Density-matrix conditions for an eight-site piece of the triangular lattice in the attractive Hubbard model

The sites, with one orbital each, lie on a triangular grid:

 1   2   3
   4   5   6
         7   8

The 13 nearest-neighbour bonds are 1–2–3, 4–5–6–7–8, 1–4, 2–4, 2–5, 3–5, 3–6, 5–7 and 6–8. The Hamiltonian is H = −t Σ hᵢⱼ + Σ εᵢnᵢ + U Σ nᵢ↑nᵢ↓, where hᵢⱼ = Σσ (c†ᵢσ cⱼσ + h.c.) hops along a bond. Here t = 1 and U = −4, so energies are in units of t. The site energy εᵢ is 3 on sites 1 and 8, and 0 elsewhere.

We bound E₀, the lowest energy of this finite lattice model with six electrons and any spin, by minimizing ⟨H⟩ under conditions that every two-electron density matrix obeys. The dual solutions are verified in interval arithmetic.

Bounds are rounded outwards (lower ones down, upper ones up). Gaps, gains and their percentages come from the printed numbers.

The one-electron levels are −3.382, −1.449, −0.193, 1, 1.184, 1.804, 3.449 and 3.587, so six free electrons close a shell below a gap of 1.193. The best determinant found gives E₀ ≤ −16.666 and a Lanczos vector of spin 0 over 3136 determinants gives E₀ ≤ −17.382, a correlation energy of 0.716.

Averaged over spin rotations and the symmetry (1↔8, 2↔6, 4↔7), the one- and two-electron density matrices have 583 distinct entries, which fix ⟨H⟩ and are tied by ⟨Σnᵢ⟩ = 6 and ⟨c†c(Σnᵢ − 6)⟩ = 0. Condition D asks for ⟨A†A⟩ ≥ 0 for every combination A of products cc, which gives blocks of 36 singlet and 28 triplet pairs. Alone, it lets all 15 electron pairs take the ground state of two electrons with the one-body terms divided by 5. That energy is at least −4.1667 for a singlet and −0.9664 for a triplet, so E₀ ≥ 15×(−4.1667) = −62.5005. This puts 3.10 electrons in one orbital.

Q does the same for c†c†, and G for c†c less a constant, with 64 charge and 64 spin operators. T1 and T2 ask for ⟨A†A + AA†⟩ ≥ 0 with A made of ccc or of c†cc, in which three-electron terms cancel; T2 has 512 spin-½ and 224 spin-3/2 operators. Symmetry splits the blocks further.

conditions | largest block | seconds | E₀ ≥ | gap/correlation energy
DQ | 21 | 0.4 | −60.176 | 5977%
DG | 34 | 0.8 | −17.657 | 38%
DQG | 34 | 0.8 | −17.608 | 32%
DQG + T1 | 85 | 2.3 | −17.484 | 14%
DQG + T2 terms within a bond | 47 | 0.9 | −17.582 | 28%
DQG + T2 terms on any two sites | 92 | 1.4 | −17.480 | 14%
DQG + T1 + T2 | 260 | 25 | −17.402 | 2.8%

The optima found violate the missing conditions by these lowest eigenvalues, for A with a unit vector of coefficients over distinct products of spin orbitals.

optimum | Q (singlet, triplet) | G (charge, spin) | T1 (spin ½, 3/2) | T2 (spin ½, 3/2)
D | −1.0, −1.0 | −3.2, −6.2 | −1.4, −1.4 | −6.2, −6.2
DQ | imposed | −2.0, −2.0 | −0.50, −0.50 | −2.0, −2.0
DG | −0.035, −0.011 | imposed | −0.054, −0.016 | −0.068, −0.043
DQG | imposed | imposed | −0.051, −0.015 | −0.065, −0.038
DQG + T1 | imposed | imposed | imposed | −0.013, −0.0086

A most violated T2 operator at the DQG optimum has 0.1%, 54.8% and 45.1% of its weight on one, two and three sites. Of the 0.206 that T1 and T2 gain together, T1 alone brings 60% and T2 within bonds 13%. Taking one block out of DQG lowers its unrounded bound by 42.560 for G's spin block, 0.044 for G's charge block, 0.040 for Q's singlets, 0.018 for D's singlets, 0.003 for Q's triplets and 0.001 for D's triplets. Some of the uncertified optimal moments compare with the symmetry-averaged trial state's as follows.

moment | DQ | DQG | all five | trial state
⟨n₁⟩ | 0.008 | 0.067 | 0.068 | 0.068
⟨n₂⟩ | 0.997 | 0.737 | 0.706 | 0.694
⟨n₃⟩ | 0.998 | 1.334 | 1.408 | 1.426
⟨n₄⟩ | 0.997 | 1.248 | 1.273 | 1.281
⟨n₅⟩ | 0.999 | 0.562 | 0.499 | 0.487
⟨n₁↑n₁↓⟩ | 0.010 | 0.004 | 0.004 | 0.003
⟨n₂↑n₂↓⟩ | 2.488 | 0.250 | 0.225 | 0.217
⟨n₃↑n₃↓⟩ | 2.494 | 0.568 | 0.598 | 0.606
⟨n₄↑n₄↓⟩ | 2.487 | 0.513 | 0.519 | 0.522
⟨n₅↑n₅↓⟩ | 2.497 | 0.169 | 0.116 | 0.109
⟨h₁₂⟩ | 0.092 | 0.356 | 0.356 | 0.355
⟨h₁₄⟩ | 0.092 | 0.523 | 0.538 | 0.542
⟨h₂₃⟩ | 0.003 | 0.795 | 0.768 | 0.760
⟨h₂₄⟩ | −0.003 | 1.062 | 1.100 | 1.113
⟨h₂₅⟩ | −0.001 | 0.683 | 0.686 | 0.684
⟨S₁·S₂⟩ | −0.007 | −0.013 | −0.014 | −0.014
⟨S₁·S₄⟩ | −0.007 | −0.024 | −0.025 | −0.026
⟨S₂·S₃⟩ | 0.000 | −0.042 | −0.045 | −0.046
⟨S₂·S₄⟩ | 0.000 | −0.071 | −0.079 | −0.081
natural occupation 2 | 1.000 | 1.839 | 1.847 | 1.853
natural occupation 3 | 1.000 | 1.776 | 1.778 | 1.793
natural occupation 4 | 1.000 | 0.224 | 0.222 | 0.210
natural occupation 5 | 1.000 | 0.160 | 0.164 | 0.162

As U varies, the first three rungs give these lower bounds.

U | best determinant | trial spin | E₀ ≤ | DQ | DG | DQG | last gap/correlation energy
−4 | −16.666 | 0 | −17.382 | −60.176 | −17.657 | −17.608 | 32%
1 | −8.616 | 0 | −8.687 | −8.858 | −8.721 | −8.714 | 38%
2 | −7.219 | 0 | −7.505 | −8.030 | −7.642 | −7.616 | 39%
4 | −4.809 | 0 | −5.679 | −7.071 | −6.162 | −6.102 | 49%
8 | −3.145 | 0 | −4.135 | −6.418 | −4.866 | −4.831 | 70%
16 | −2.096 | 0 | −3.045 | −6.031 | −4.127 | −4.047 | 106%